Two spinless fermions in a double well, in one dimension

Two spinless fermions (ħ = m = 1) move in the continuum on the whole line, in the potential v(x) = −2 exp(−(x + 1.5)²) − 3 exp(−(x − 1.5)²). They have the softened dipolar repulsion w(r) = 1/(r² + 0.5625)^(3/2). E is the lowest level, and E′ the second level.

Bounds, including those on v, orbital energies and Onsager's cost, are rounded outwards (lower ones down, upper ones up). Gaps come from the printed numbers.

Cutting the line at ±15 with Neumann conditions can only lower E, and v ≥ −0.001 outside. With one or two particles out there, their repulsion dropped and the rest bounded as below, the energy is at least −1.973 − 0.001 = −1.974 or −2 × 0.001 = −0.002. So a lower bound for |x| < 15 holds on the whole line, up to −1.974.

Inside the cuts, orbitals 1 to 4 have energies of at least −1.9725, −1.2029, −0.4018, −0.0050. Dropping w gives E ≥ −1.9725 − 1.2029 = −3.1754.

Onsager: w is positive definite, so the two particles with countercharges 0.5 and 0.6 at −1.5 and 1.5 have energy ≥ 0, self-terms included. In place of their repulsion, v gains 0.5w(|x + 1.5|) + 0.6w(|x − 1.5|), at a cost of ½(2 + 0.5² + 0.6²)w(0) + 0.3w(3) ≤ 3.104. The new levels inside the cuts give E ≥ −1.043 − 0.481 − 3.104 = −4.628, worse than dropping w.

A preliminary trial state gives E ≤ −3.11. Bazley's inequality w ≥ P[P(w + c)⁻¹P]⁻¹P − c holds for any projection P and shift c > 0. If P keeps the orbital products with energy under the cutoff −3.11 + c, all others stay at or above −3.11, and a finite matrix gives the bound. For the orbitals (1,2) alone, ⟨w⟩ ≈ 0.090 − 0.023 ≈ 0.067 would become 1/0.9444 − 1 ≈ 0.059 at c = 1. The cutoff −2.11 keeps (1,2) and (1,3), where 1/(w + 1) ≈ [[0.944, −0.039], [−0.039, 0.780]]. From unrounded entries and orbital energies, H becomes [[−3.114, 0.052], [0.052, −2.090]], which gives −3.117. The best trial state's main configurations in the first eight orbitals have these uncertified weights.
orbitals | energy | in that matrix's lowest state | in the best trial state
(1,2) | −1.9725 − 1.2029 = −3.1754 | 0.9974 | 0.9955
(1,3) | −1.9725 − 0.4018 = −2.3743 | 0.0026 | 0.0031
(2,3) | −1.2029 − 0.4018 = −1.6047 | left out | 0.0006
all others | – | under 0.0005 | 0.0008

Rayleigh–Ritz with walls at ±15 gives upper bounds, and gaps are relative to w's effect, 0.0610.
c | cutoff | Neumann states | lower | upper | gap | time
1 | −2.11 | 2 | −3.1169 | −3.1114 | 9.0% | 40 ms
1.5 | −1.61 | 9 | −3.1157 | −3.1120 | 6.1% | 50 ms
3 | −0.11 | 40 | −3.11475 | −3.11383 | 1.5% | 60 ms
7 | 3.89 | 326 | −3.11448 | −3.11436 | 0.20% | 0.17 s
20 | 16.89 | 1259 | −3.1144432 | −3.1144379 | 0.0087% | 2.5 s
At the fixed cutoff 3.89, c = 0.35 gives −3.115155, c = 3.5 gives −3.114555, c = 7 gives −3.114472 and c = 7.7 gives only the omitted states' 3.89 − 7.7 = −3.81. Altogether −3.1144432 ≤ E ≤ −3.1144379.

The same method encloses the other state.
state | bound without w (inside the cuts) | main orbitals and weight | lower | upper | minus E
second level | −2.3743 | (1,3), 84% | −2.08763 | −2.08741 | [1.0268079, 1.0270332]

Other repulsions give:
w | E | E′ − E
0.1/(r² + 0.5625)^(3/2) | [−3.16861, −3.16859] | [0.83049, 0.83054]
0.25/(r² + 0.5625)^(3/2) | [−3.15891, −3.15889] | [0.87204, 0.87220]
0.5/(r² + 0.5625)^(3/2) | [−3.14343, −3.14340] | [0.93384, 0.93425]
1.5/(r² + 0.5625)^(3/2) | [−3.08746, −3.08740] | [1.07616, 1.07696]